Raising a 2-RDM bound without knowing the answer: 11 electrons in 8 orbitals of HC≡C···H···F with H1 1.45 Å from C2 and 1.05 Å from F

The reacting complex HC≡C···H···F, with H1 1.45 Å from C2 and 1.05 Å from F, in a straight line. It lies along z. Bond lengths in Å: C2–C3 1.19. We keep 11 electrons in 8 delocalized ROHF/cc-pVDZ orbitals of the doublet, named by their main parts, and freeze the other 12. Filled in the mean field: 1 = sp(F) + σ(H1–F), 2 = sp(F) − sp(C2) − σ(H1–F), 3 = py(F), 4 = px(F), 5 = sp(F) + sp(C2) − σ(H1–F). Half filled: 6 = πy(C2–C3). Empty: 7 = πy*(C2–C3), 8 = σ*(H1–F).

H = Σ h_pq E_pq + ½ Σ (pq|rs)(E_pq E_rs − δ_qr E_ps), where E_pq = a_p†a_q + b_p†b_q, and a and b annihilate up and down electrons. Our bounds are for this finite model, defined by these rounded integrals, with h_pq = h_qp, (pq|rs) = (qp|rs) = (rs|pq) and all others zero. Repulsion integrals under 15 were replaced by their mean field. All energies are in millihartree.
h11 = −7491, h22 = −5208, h33 = −6580, h44 = −6583, h55 = −5148, h66 = −2671, h77 = −2554, h88 = −4644, h12 = −198, h15 = 180, h18 = 638, h25 = −1336, h28 = −217, h36 = 91, h37 = 111, h58 = −856, h67 = −499
(11|11) = 869, (11|22) = 530, (11|33) = 835, (11|44) = 836, (11|55) = 553, (11|66) = 170, (11|77) = 192, (11|88) = 581, (22|22) = 520, (22|33) = 497, (22|44) = 497, (22|55) = 506, (22|66) = 270, (22|77) = 324, (22|88) = 543, (33|33) = 874, (33|44) = 789, (33|55) = 519, (33|66) = 165, (33|77) = 184, (33|88) = 530, (44|44) = 875, (44|55) = 519, (44|66) = 164, (44|77) = 184, (44|88) = 530, (55|55) = 522, (55|66) = 287, (55|77) = 341, (55|88) = 506, (66|66) = 502, (66|77) = 488, (66|88) = 253, (77|77) = 522, (77|88) = 302, (88|88) = 667
(12|12) = 86, (13|13) = 164, (14|14) = 164, (15|15) = 89, (18|18) = 70, (23|23) = 22, (24|24) = 22, (25|25) = 217, (27|27) = 24, (28|28) = 98, (34|34) = 43, (35|35) = 22, (38|38) = 20, (45|45) = 22, (48|48) = 20, (57|57) = 33, (58|58) = 95, (67|67) = 131
(11|12) = 35, (11|15) = −43, (11|18) = −120, (11|25) = 257, (11|28) = 36, (11|36) = −19, (11|37) = −22, (11|58) = 161, (11|67) = 34, (22|25) = 33, (22|67) = 79, (33|12) = 59, (33|15) = −18, (33|18) = −114, (33|25) = 242, (33|28) = 43, (33|36) = −21, (33|37) = −24, (33|58) = 153, (33|67) = 32, (44|12) = 59, (44|15) = −18, (44|18) = −114, (44|25) = 242, (44|28) = 43, (44|36) = −18, (44|37) = −21, (44|58) = 154, (44|67) = 32, (55|15) = −15, (55|18) = −43, (55|25) = 42, (55|28) = 39, (55|58) = 25, (55|67) = 81, (66|12) = −21, (66|25) = −104, (66|28) = 21, (66|58) = −65, (66|67) = −23, (77|12) = −28, (77|25) = −134, (77|28) = 28, (77|58) = −85, (77|67) = 26, (88|12) = −69, (88|15) = −77, (88|18) = −25, (88|25) = 57, (88|28) = −78, (88|58) = 21, (88|67) = 72
(12|15) = 78, (12|25) = 51, (12|28) = 44, (12|58) = 30, (13|23) = 26, (13|38) = −34, (14|24) = 26, (14|48) = −34, (15|18) = 40, (15|28) = 25, (18|25) = −41, (18|28) = −42, (18|58) = −48, (23|35) = 20, (24|45) = 20, (25|58) = 127, (25|67) = −44, (26|57) = −16, (27|56) = −16, (27|57) = −28, (28|58) = 22, (56|57) = 18, (57|78) = −16, (58|67) = −30

We want a good lower bound on the energy E of the lowest doublet, and will compare with a trial state only at the end. The variational 2-RDM (two-electron reduced density matrix) lower bound, or bootstrap, is a semidefinite program. Its unknowns are the one- and two-body moments (expectation values), and it minimizes ⟨H⟩ under conditions that the true state meets. The moments that it finds, the minimizer, need not be those of any state. They can be taken real, and averaged over spin rotations and the changes of orbitals' signs that leave H unchanged. For an open shell, averaging over rotations makes the program smaller but the bound weaker. We start with the sum rules ⟨N⟩ = 11, ⟨E_pq N⟩ = 11⟨E_pq⟩ and ⟨S²⟩ = ¾, and with ⟨O†O⟩ ≥ 0 for every O that removes two electrons (the P condition), adds two (Q) or moves one (G). At each step we try further conditions, going on to larger ones, up to a limit, if none gains much. We shortlist them by their results, and from that list keep the cheapest that gains at least nine tenths as much as the best.

For orbital 1, say, n1 = E11, m1 = 2 − n1, q1 = n1 − 1, S1 is its spin, and s1 projects on single occupation. Numbers are computed in floating point unless they are called proved. Proved bounds are rounded outwards. Unproved energies and gains can be off by 1 in their last digit, as we round them so that they add up. Working uses the printed numbers, an expectation value given without working uses the unrounded moments, and a 0 may be a small number rounded.

Step 1. P, Q and G give −36330.321. We show a few of the moments, rounded, in units of 10⁻⁴.
moment | meaning | minimizer
m5 | holes in orbital 5 | 1892
q6 | excess electrons in πy(C2–C3) | 1609
n7 | electrons in πy*(C2–C3) | 462
m5q6 | holes in orbital 5 times excess electrons in πy(C2–C3) | 1349
m5n7 | holes in orbital 5 times electrons in πy*(C2–C3) | 551
m5n8 | holes in orbital 5 times electrons in σ*(H1–F) | 464
S6·S7 | spin correlation of πy(C2–C3) and πy*(C2–C3) | −137
S2·S5 | spin correlation of orbital 2 and orbital 5 | −56
S5·S8 | spin correlation of orbital 5 and σ*(H1–F) | −51
E82² | a pair from orbital 2 to σ*(H1–F) | −1591
E85² | a pair from orbital 5 to σ*(H1–F) | −1125
E85E76 | electrons from orbital 5 to σ*(H1–F) and from πy(C2–C3) to πy*(C2–C3) | 1051

Erdahl's T1 condition is ⟨O†O + OO†⟩ ≥ 0 for any sum O of products of three annihilators. The three-body terms cancel. T2 is like T1, but for products of a creator followed by two annihilators. The negative eigenvalues of the whole T1 matrix, over spin orbitals, add up to −2282 in those units, with most weight on products of the orbitals 258 (21%), 667 (14%), 567 (11%) and 267 (8%). Those of T2 add up to −6108, led by 8†67 (8%), 7†67 (8%), 7†58 (7%) and 7†57 (7%).

To find the numbered tests, we scan thousands of simple inequalities at the minimizer, and pick a few that it breaks, favouring short ones with a large estimated gain.

(1) W = S6·S7 − S2·S7 vanishes unless πy*(C2–C3) has an unpaired electron. If only orbital 6 has one too, W ≥ −¾, and if only 2 has, W ≥ −¼. If both have, W is 0 in the quartet and ±½√3 in the doublets. So, rounding down, W ≥ −⅞ s7.
⟨⅞ s7 + S6·S7 − S2·S7⟩ = ⅞(72) + (−137) − 22 = −96, which is impossible.

(2) An odd number of electrons in πy(C2–C3) leaves a net spin. With Y = q6 and T = S6 + 2 S7, Y + 2Tz is odd, so its square is at least 1, and averaging over rotations gives 3Y² + 4T² ≥ 3.
⟨Y²⟩ = ⟨1 − s6⟩ = 10000 − 8354 = 1646
⟨T²⟩ = ⟨¾ s6 + 3 s7 + 4 S6·S7⟩ = ¾(8354) + 3(72) + 4(−137) = 5933.5
⟨3Y² + 4T² − 3⟩ = 3(1646) + 4(5933.5) − 30000 = −1328, which is impossible.

T2′ extends T2 by letting each of its two squares add its own single annihilators, on any of the same orbitals, to O. Braces limit O to some orbitals. Three sets in braces give the orbitals for each of O's three factors. Doublet or quartet limits O to that spin. We can ask that a few orbitals have a positive reduced density matrix, with only the electron numbers and spins that the other orbitals can complete. Its higher moments are new unknowns, shared with any other condition on those orbitals. The Brillouin conditions are ⟨[H, E_pq]⟩ = 0, which holds in any eigenstate.
A condition's cost is its number of Lagrange multipliers: one for an equation or inequality, and r(r + 1)/2 for each spin block with r rows, which makes 6304 for P, Q and G. Its least eigenvalue is that of its matrix at the current minimizer, in the moments' units, with a row for each distinct product of operators. Its gain is the rise in the bound when we add it and solve again. A density matrix has a row for each allowed state. Higher moments are chosen to make the least eigenvalue as large as possible, even where kept conditions share them.
To search for good orbitals for a type of condition, we estimate the gains of many choices, solve with up to three of the most promising, and list the best. Other candidates may just take the orbitals of a numbered test. In all we solve with 12 conditions, and list 10.
condition | cost | least eigenvalue | gain
(1) alone | 1 | – | 0.778
(2) alone | 1 | – | 0.777
density matrix of {6,7} | 15 | −30 | 3.641
Brillouin conditions | 28 | – | 0.000
T2′ on {7,8}†{6}{6,7,8} | 146 | −92 | 1.630
T1 on {2,5,6,7} | 220 | −160 | 5.625
(1) for every choice of orbitals | 336 | – | 1.365
T2 on {6,7,8} | 423 | −101 | 2.047
T2 on {6,7}†{7,8}{2,5,6,7,8} | 633 | −67 | 1.985
quartet T2 on {5,6,7,8}†{2,6,7,8}{5,6,7,8} | 820 | −92 | 4.253
Nothing comes from the Brillouin conditions, since P, Q and G are the same in any orbitals, so that no rotation of the minimizer can lower its energy. We keep T1 on {2,5,6,7}, and the bound rises to −36324.696.

Step 2. The unit is now 10⁻³. From here on we mostly pick moments that have changed a lot, or that a test below depends on.
moment | meaning | last minimizer | minimizer
m5 | holes in orbital 5 | 189 | 80
n8 | electrons in σ*(H1–F) | 27 | 22
q6 | excess electrons in πy(C2–C3) | 161 | 61
E85 | an electron from orbital 5 to σ*(H1–F) | 6 | −1
E85E67 | electrons from orbital 5 to σ*(H1–F) and from πy*(C2–C3) to πy(C2–C3) | −23 | −8

The negative eigenvalues of T1 add up to −78, led by 258 (24%), 568 (9%), 278 (8%) and 268 (7%). Those of T2 add up to −300, led by 8†58 (7%), 7†58 (7%), 5†28 (5%) and 8†68 (4%).

(3) The spin of orbital 5 can couple to σ*(H1–F) only while that holds one electron, and S5·S8 is −¾ in a singlet and ¼ in a triplet. So S5·S8 ≥ −¾ s8.
⟨¾ s8 + S5·S8⟩ = ¾(1) + (−5) = −4.25, which is impossible.

(4) W = 2 S5·S8 − S6·S8 vanishes unless σ*(H1–F) has an unpaired electron. If only orbital 5 has one too, W ≥ −3/2, and if only 6 has, W ≥ −¼. If both have, W is ¼ in the quartet and −¼ ± ½√7 in the doublets. So, rounding down, W ≥ −(13/8) s8.
⟨(13/8) s8 + 2 S5·S8 − S6·S8⟩ = (13/8)(1) + 2(−5) − 3 ≈ −11.4, which is impossible.

We solve with 20 conditions, and list 12. From a long list like this one we also drop some at random, but never the best of all.
condition | cost | least eigenvalue | gain
(3) alone | 1 | – | 0.635
density matrix of {5,8} | 15 | −0.81 | 0.794
density matrix of {5,6,8} | 104 | −0.40 | 0.831
T2 on {5,8}†{6,8}{5,7,8} | 308 | −4.8 | 0.994
(4) for every choice of orbitals | 336 | – | 0.670
density matrices of {1,5,8}, {2,5,8}, {5,6,8} and {5,7,8} | 416 | −0.40 | 2.407
T2 on {2,5,8} | 423 | −3.4 | 1.201
T2′ on {1,2,5,8}†{2,8}{5,8} | 744 | −3.4 | 1.618
density matrix of {1,2,5,8} | 847 | −0.14 | 3.398
T1 on {2,5,6,7,8} | 875 | −5.7 | 2.184
T2′ on {2,5,6,8}†{6,8}{5,6,7,8} | 1921 | −5.0 | 1.720
T1 on {1,2,5,6,7,8} | 2695 | −6.3 | 3.050
We keep the density matrix of {1,2,5,8}, and the bound rises to −36321.298.

Step 3. The unit is now 10⁻⁴.
moment | meaning | last minimizer | minimizer
m5 | holes in orbital 5 | 797 | 312
q6 | excess electrons in πy(C2–C3) | 605 | 150
s6 | πy(C2–C3) singly occupied | 9350 | 9828
E25E85 | electrons from orbital 5 to orbital 2 and from orbital 5 to σ*(H1–F) | 9 | −9
E81E85 | electrons from orbital 1 to σ*(H1–F) and from orbital 5 to σ*(H1–F) | 335 | 399

The negative eigenvalues of T1 add up to −278, led by 567 (11%), 257 (9%), 278 (9%) and 667 (8%). Those of T2 add up to −1012, led by 7†57 (6%), 8†57 (6%), 8†68 (5%) and 8†58 (4%).

We solve with 16 conditions, and list 11.
condition | cost | least eigenvalue | gain
Brillouin conditions | 28 | – | 0.008
T2 on {5,6,7,8} | 2380 | −21 | 0.063
T1 on {1,2,5,6,7,8} | 2695 | −19 | 0.632
T2′ on {2,7,8}†{6,7,8}{2,5,6,8} | 2863 | −23 | 0.046
T2′ on {2,5,6,7} | 2928 | −18 | 0.464
T2 on {2,5,6,7,8}†{5,7}{2,5,6,8} | 3480 | −11 | 0.211
T1 on {1,2,3,5,6,7,8} | 6958 | −20 | 0.709
T2 on {2,5,6,7,8}†{2,5,6,8}{2,5,6,7,8} | 8535 | −29 | 0.614
all of T1 | 15792 | −20 | 0.908
T2 on {2,5,6,7,8}†{2,5,6,7,8}{1,2,5,6,7,8} | 18250 | −30 | 0.891
T2′ on {1,2,3,5,6,7,8}†{2,5,6,7,8}{2,5,6,7,8} | 20440 | −39 | 2.024
We keep T2′ on {1,2,3,5,6,7,8}†{2,5,6,7,8}{2,5,6,7,8}, and the bound rises to −36319.274.

Step 4.
moment | meaning | last minimizer | minimizer
m5 | holes in orbital 5 | 312 | 229
q6 | excess electrons in πy(C2–C3) | 150 | 77
s6 | πy(C2–C3) singly occupied | 9828 | 9901
E81E85 | electrons from orbital 1 to σ*(H1–F) and from orbital 5 to σ*(H1–F) | 399 | 423
E82E85 | electrons from orbital 2 to σ*(H1–F) and from orbital 5 to σ*(H1–F) | −195 | −300

The negative eigenvalues of T2 add up to −21, led by 2†26 (16%), 8†58 (9%), 2†56 (5%) and 1†26 (5%).

A triangle inequality says that the probabilities of an occupation pattern on three spin orbitals and of its opposite have a nonnegative sum.
We solve with 4 conditions, and list 3.
condition | cost | least eigenvalue | gain
all triangle inequalities | 1120 | 0.72 | 0.000
density matrices of {1,2,3,4} and {1,2,5,6} | 1694 | −0.13 | 0.003
T2 on {1,2,5,6,7,8}†{6,8}{1,2,5,8} | 4998 | −4.0 | 0.004
We keep T2 on {1,2,5,6,7,8}†{6,8}{1,2,5,8}, and the bound rises to −36319.270.

We stop here, as the conditions' gains have become small next to their total so far.

How much is still missing? The bound has risen by 11.051, while the sum of T2's negative eigenvalues, in units of 10⁻⁴, has gone from −6108 to −11. But that sum can't see what T2 itself misses, so a small one doesn't mean a small gap. To know, we need an upper bound.
A configuration lists the number of electrons in each orbital. The upper bound comes from a trial state, here the lowest doublet eigenvector, at −36318.754. Its main configurations, with their weights rounded down, are 22222100 98.3%, 22220102 0.25%, 20222102 0.21%, 22220120 0.18%, 21221120 0.18%, 22220210 0.17%. So the gap was 11.567 and is now 0.516, with 96% of it closed.

These four additions cost 26505. Leaving out each addition in turn would lose 0.071, 0.107, 2.008 and 0.004. For comparison, P, Q and G would leave 2.570 with all of T1 at a cost of 15792, or 0.244 with all of T2′ at a cost of 164856.

For the member of the multiplet with Sz = S, which S₊ annihilates, instead of the average over rotations, P, Q and G alone would cost 18200 and leave an energy gap of 4.370.

For the conditions that we kept, the Lagrange multipliers write H as a constant plus terms with nonnegative expectation values (a sum-of-squares certificate, too long to print). Rounding them and the trial state, checking in exact arithmetic and rounding the result outwards proves −36319.271 ≤ E ≤ −36318.753.
Evaluating the certificate in the trial state shows where the remaining gap is, rounded so as to add up: 0.087 in P, 0.028 in Q, 0.030 in G, 0.068 in T1 on {2,5,6,7}, 0.072 in the density matrix of {1,2,5,8}, 0.228 in T2′ on {1,2,3,5,6,7,8}†{2,5,6,7,8}{2,5,6,7,8} and 0.003 in T2 on {1,2,5,6,7,8}†{6,8}{1,2,5,8}.